Casimir inequalities for a spin-(1, 1, ½) Heisenberg strip with three sites, five squares and one pendant spin per cell

Each cell n ∈ ℤ has spins aₙ, bₙ and cₙ of lengths 1, 1 and ½ (ħ = 1), and

H = Σₙ [aₙ·bₙ + aₙ·cₙ + cₙ·aₙ₊₂ + aₙ·aₙ₊₁ + cₙ·cₙ₊₁].

Bound the ground-state energy per cell, e, in exact rationals by adding angular momenta.

Bounds and percentage ranges are rounded outwards (lower ends down, upper ends up), but a fraction's decimal after ≈ is rounded to the nearest. The gap and percentages come from the printed bounds.

Averaged over n, let x = ⟨aₙ·bₙ⟩, y = ⟨aₙ·cₙ + cₙ·aₙ₊₂⟩/2, z = ⟨aₙ·aₙ₊₁⟩ and u = ⟨cₙ·cₙ₊₁⟩, so that e = x + 2y + z + u. A block here is two groups of spins, with one coupling inside each and one between them. The pairs in a group of total length A add up to [A(A + 1) − Σs(s + 1)]/2, and groups of lengths A ≥ B have a scalar product in [−B(A + 1), AB]. A block's lowest level, averaged over its images under the lattice's symmetries, is a linear inequality on the means, and a linear program combines these.

Single bonds give x ≥ −2, y ≥ −1, z ≥ −2 and u ≥ −3/4, so e ≥ −2 − 2 − 2 − 3/4 = −27/4 = −6.75.

Blocks of three spins:
- a₁·(b₁ + a₂) ≥ −1×(2 + 1), so x + z ≥ −3 (the last optimum had −4).
- c₁·(a₁ + a₃) ≥ −½×(2 + 1), so y ≥ −3/4 (was −1).
- c₂·(c₁ + a₂) ≥ −½×(3/2 + 1), so y + u ≥ −5/4 (was −7/4).
Then e = (x + z) + y + (y + u) ≥ −3 − 3/4 − 5/4 = −5. An optimal point is x = −3/2, y = −3/4, z = −3/2, u = −1/2.

Blocks of four spins:
- a₃·(c₁ + b₃ + c₃) ≥ −1×(2 + 1), so x + 2y ≥ −3.
- a₂·(a₁ + b₂ + a₃) ≥ −1×(3 + 1), so x + 2z ≥ −4 (was −9/2).
- c₁·(a₁ + c₂ + a₃) ≥ −½×(5/2 + 1), so 2y + u ≥ −7/4 (was −2).
- c₂·(c₁ + a₂ + c₃) ≥ −½×(2 + 1), so y + 2u ≥ −3/2 (was −7/4).
Then e = (1/2)(x + 2y) + (1/2)(x + 2z) + (1/3)(2y + u) + (1/3)(y + 2u) ≥ −3/2 − 2 − 7/12 − 1/2 = −55/12 ≈ −4.5833. An optimal point is x = −5/3, y = −2/3, z = −7/6, u = −5/12.

Blocks of five spins:
- a₃·(c₁ + a₂ + b₃ + c₃) ≥ −1×(3 + 1), so x + 2y + z ≥ −4 (was −25/6).
Then e = (1/4)(x + 2y) + (1/2)(x + 2y + z) + (1/4)(x + 2z) + (1/2)(y + 2u) ≥ −3/4 − 2 − 1 − 3/4 = −9/2 = −4.5. An optimal point is x = −2, y = −1/2, z = −1, u = −1/2. Such blocks of six gain nothing in x, y, z and u alone.

All two-group blocks of up to six among nine consecutive spins (ordered a₁, b₁, c₁, a₂, …), with 18 unknowns, stay at −9/2.

From above, take products of blocks in which two groups at full length are coupled to their least total spin. The projection theorem gives the moments, and a bond between blocks has their product. Periods of 1, 2 and 3 cells were searched.
- Single spins, repeated every two cells: point a₁, b₂, c₂ up and b₁, c₁, a₂ down. Then x = −1, y = −1/2, z = −1 and u = −1/4, so e ≤ −13/4 = −3.25.
- Pairs: nothing lower was found.
- Up to five spins: nothing lower was found.

Numerically, locally translation-invariant density matrices on 8 spins certify e ≥ −4.135 (0.5 s for the best cluster tried), and a matrix-product state of bond dimension 32 certifies e ≤ −3.956 (2 s). The gap between the rational bounds −9/2 and −13/4 is 1.25, about 32% of |e| ≈ 3.956. By the numerical bounds, the rational lower bound's own error is 29 to 44% of that gap.

The matrix-product state has x = −1.405, y = −0.580, z = −1.067 and u = −0.324 (uncertified). Its excess over −9/2, which includes its own error, is the sum of each inequality's slack times its multiplier:

inequality | slack | multiplier | product
x + 2y ≥ −3 | 0.435 | 1/4 | 0.109
x + 2y + z ≥ −4 | 0.368 | 1/2 | 0.184
x + 2z ≥ −4 | 0.461 | 1/4 | 0.115
y + 2u ≥ −3/2 | 0.272 | 1/2 | 0.136

These products, from the rounded means, add up to 0.544.